Weighted cluster bounds for the spinless t–V model on the square lattice of columnar dimers at n = 1/6

Spinless fermions move on an infinite two-dimensional lattice with sites A and B in each cell. Each cell's bonds, with the far end's cell offset in brackets, are of three types:
  α (dimers): A–B, with t = 1, V = 2
  β (between dimers): B–A(1,0), with t = 0.7, V = 1.4
  γ (between dimers): A–A(0,1), B–B(0,1), with t = 0.7, V = 1.4
Each site has four bonds.

  H = Σ_bonds [−t T_ij + V n_i n_j],

with T_ij = c†_i c_j + h.c. and n_i = c†_i c_i. There are n = 1/6 fermions per site, or 1/3 per cell, and e is the ground-state energy per site. How well do clusters of 2 to 14 sites bound e from below?

Bounds are rounded outwards (lower ones down, upper ones up), and a tiny safety margin can shift even round values. Unless stated otherwise, gaps and percentages come from the printed numbers.

Single bonds. Sharing each site's terms equally among its bonds writes H − μ Σ n_i, with μ = −2.8, as a sum of two-site operators h.
  α, 1 per cell: h = −T_12 + 2 n_1 n_2 + 0.7(n_1 + n_2). With N = 0 to 2 fermions the lowest levels are 0, −0.3 and 3.4.
  β, 1 per cell: h = −0.7 T_12 + 1.4 n_1 n_2 + 0.7(n_1 + n_2). The levels are 0, 0 and 2.8.
  γ, 2 per cell: the same h as β.
A cell has ⟨Σ n_i⟩ = 1/3, so e ≥ [−0.3 + 0 + 2 × (0) − 2.8 × 1/3]/2 ≥ −0.6167.

Upper bounds come from trial states. Uncorrelated sites, filled at random, have energy 31/360. A Hartree–Fock state with about equal densities on all sites gives e ≤ −0.3617. Separate strips holding 7/8 of the bonds, in matrix-product states of bond dimension 50, give e ≤ −0.3495. A gap is the distance from a lower bound to −0.3617, relative to the energy 31/360 + 0.3617 ≈ 0.4478 gained over the uncorrelated sites.

Anderson's clusters. Averaging a ground state over the lattice's symmetries keeps its energy and gives equivalent terms equal means. All sites are equivalent. So if a cluster operator h has the same total coefficient, for each type of term, as one cell of H − μ Σ n_i, then 2e − (1/3)μ = ⟨h⟩, which is at least the lowest level λ of h over all sectors of particle number. Each bound has its own best μ, and a cluster's means refer to a mixture of the lowest states of h with the right density. Several clusters (I, II, …) may share h, and then their λ add. In equal sharing, each of them counts once for every symmetric copy that it has per cell. The table gives the lower bound on e when each total is shared equally, and when the shares are optimized. Sites are named by position, so B10 is site B of cell (1,0).
row | sites | shape | bonds | largest sector | equal weights | optimized | gap | seconds
(a) | A00 B00 A01; A00 B00 A10 | path; path | 1α 1γ; 1α 1β | 3 | −0.5815 | −0.5167 | 35% | <0.1
(b) | A00 B00 B01 A10 | star | 1α 1β 1γ | 6 | −0.6192 | −0.5167 | 35% | <0.1
(c) | A00 B00 A01 B01 A10 | 4-ring, one dangling site | 2α 1β 2γ | 10 | −0.5476 | −0.5167 | 35% | <0.1
(d) | B00 A01 B01 B02 A11 | star | 1α 1β 2γ | 10 | −0.6549 | −0.5167 | 35% | <0.1
(e) | A00 B00 A01 B01 A10 A11 | two 4-rings | 2α 2β 3γ | 20 | −0.5385 | −0.5167 | 35% | <0.1
(f) | A00 B00 A01 B01 B02 A11 | 4-ring, two dangling sites | 2α 1β 3γ | 20 | −0.5932 | −0.5167 | 35% | <0.1
(g) | A00 B00 A01 B01 A02 B02 A11 | two 4-rings, one dangling site | 3α 1β 4γ | 35 | −0.5265 | −0.4781 | 26% | <0.1
(h) | A00 B00 A01 B01 A10 B10 A11 B11 | three 4-rings | 4α 2β 4γ | 70 | −0.4837 | −0.4765 | 26% | <0.1
(i) | B01 A10 B10 A11 B11 A12 B12 A21 | two 4-rings, two dangling sites | 3α 2β 4γ | 70 | −0.4861 | −0.4483 | 19% | <0.1
(j) | A00 B00 A01 B01 A02 B02 A10 A11 A12 | four 4-rings | 3α 3β 6γ | 126 | −0.4535 | −0.4358 | 17% | 0.2
(k) | A00 B00 A01 B01 A02 B02 B03 A11 A12 | three 4-rings, one dangling site | 3α 2β 6γ | 126 | −0.4861 | −0.4486 | 19% | 0.2
(l) | A00 B00 A01 B01 A02 B02 A10 B10 A11 B11 | four 4-rings | 5α 2β 6γ | 252 | −0.4699 | −0.4437 | 18% | 0.3
(m) | B00 A01 B01 A02 B02 B03 A10 A11 B11 A12 | three 4-rings, two dangling sites | 3α 3β 6γ | 252 | −0.4885 | −0.4337 | 16% | 0.3
(n) | A00 B00 A01 B01 A02 B02 A10 B10 A11 B11 A12 B12 | six 4-rings | 6α 3β 8γ | 924 | −0.4339 | −0.4213 | 13% | 0.7
(o) | B00 A01 B01 A02 B02 A03 B03 B04 A11 A12 B12 A13 | four 4-rings, three dangling sites | 4α 3β 8γ | 924 | −0.4782 | −0.4193 | 13% | 0.7
(p) | A00 B00 A01 B01 A02 B02 A03 B03 A10 B10 A11 B11 A12 B12 | seven 4-rings | 7α 3β 10γ | 3432 | −0.4425 | −0.4142 | 12% | 9
(q) | B00 A01 B01 A02 B02 A03 B03 B04 A10 A11 B11 A12 B12 A13 | six 4-rings, one dangling site | 5α 4β 10γ | 3432 | −0.4549 | −0.4127 | 11% | 9
With equal weights (b), (d), (f), (k), (l), (m), (o), (p) and (q) each lose to some smaller cluster. Optimized, (n) with 12 sites beats every equal-weight row. At equal size, optimized (i) beats (h), (m) beats (l), (o) beats (n) and (q) beats (p) despite having fewer bonds.

Number the sites as listed, from 1. Row (a) has bonds α 12, γ 13 in I and α 12, β 23 in II. Its optimized weights, at μ = −3.1, round to
  h on I = −0.84 T_12 − 1.4 T_13 + 1.33 n_1 n_2 + 2.8 n_1 n_3 + 2.24 n_1 + 0.84 n_2 + 1.4 n_3.
  h on II = −0.16 T_12 − 0.7 T_23 + 0.67 n_1 n_2 + 1.4 n_2 n_3 + 0.16 n_1 + 0.86 n_2 + 0.7 n_3.
With 0, 1, 2, … fermions the lowest levels are about 0.000, 0.000, 1.44, 8.61 on I; 0.000, 0.000, 0.45, 3.79 on II. The proved minima give e ≥ [−0.0001 − 0.0001 − 3.1 × 1/3]/2 ≥ −0.5168. Keeping more decimals of the minima gives −0.5167.

Row (j) has bonds α 12 34 56, β 27 48 69, γ 13 24 35 46 78 89. In its certificate, at μ = −1.45, h is the sum over rows of the coefficient times the average of the operators.
operators | equal share | mean at equal shares (uncertified) | optimized coefficient, rounded
T_ij on α bonds, total −1:
  T_12, T_56 | 2/3 | 0.42 | −0.52
  T_34 | 1/3 | 0.36 | −0.48
T_ij on β bonds, total −0.7:
  T_27, T_69 | 2/3 | 0.31 | −0.39
  T_48 | 1/3 | 0.26 | −0.31
T_ij on γ bonds, total −1.4:
  T_13, T_35 | 1/3 | 0.23 | −0.43
  T_24, T_46 | 1/3 | 0.34 | −0.53
  T_78, T_89 | 1/3 | 0.12 | −0.44
n_i n_j on α bonds, total 2:
  n_1 n_2, n_5 n_6 | 2/3 | 0.00 | 0.81
  n_3 n_4 | 1/3 | 0.00 | 1.19
n_i n_j on β bonds, total 1.4:
  n_2 n_7, n_6 n_9 | 2/3 | 0.00 | 0.4
  n_4 n_8 | 1/3 | 0.00 | 1
n_i n_j on γ bonds, total 2.8:
  n_1 n_3, n_3 n_5 | 1/3 | 0.01 | 0.72
  n_2 n_4, n_4 n_6 | 1/3 | 0.02 | 1.55
  n_7 n_8, n_8 n_9 | 1/3 | 0.002 | 0.53
n_i, total 2.9:
  n_1, n_5 | 2/9 | 0.18 | 0.43
  n_2, n_6 | 2/9 | 0.26 | 0.71
  n_3 | 1/9 | 0.15 | 0.45
  n_4 | 1/9 | 0.21 | 0.71
  n_7, n_9 | 2/9 | 0.09 | 0.32
  n_8 | 1/9 | 0.08 | 0.28
The levels are about 0.00, −0.387, −0.390, −0.349, −0.02, 0.62, 1.85, 3.08, 4.46, 9.10. The proved minimum gives e ≥ [−0.3899 − 1.45 × 1/3]/2 ≥ −0.4367. A separate certificate, not shown, has less rounded coefficients, and its own minimum over all particle numbers gives −0.4358. Equal weights let ⟨T_24⟩ exceed ⟨T_78⟩ by 0.22, and the optimum brings both to about 0.26.

Reweighting (j) gains 0.0177, or 19% of its gap at equal weights. By the unrounded bounds of separate runs, reweighting only n_i gives 89% of that gain, only T_ij gives 64% and only n_i n_j gives 28%. Reweighting all but n_i gives 78%, all but T_ij gives 96% and all but n_i n_j gives 95%.

The gap 0.0741 of (j) splits among the terms of H by the difference of their uncertified means:
term | coefficient per site | mean in the bound | in the best trial state | part of the gap
T_ij on α bonds | −0.5 | 0.318 | 0.299 | 0.010
T_ij on β bonds | −0.35 | 0.291 | 0.205 | 0.030
T_ij on γ bonds | −0.7 | 0.264 | 0.250 | 0.010
n_i n_j on α bonds | 1 | 0.001 | 0.005 | 0.004
n_i n_j on β bonds | 0.7 | 0.003 | 0.017 | 0.010
n_i n_j on γ bonds | 1.4 | 0.005 | 0.012 | 0.010

Result: −0.4127 ≤ e ≤ −0.3617, a gap of 11%. The lower bound comes from row (q), by a separate certificate that is not shown.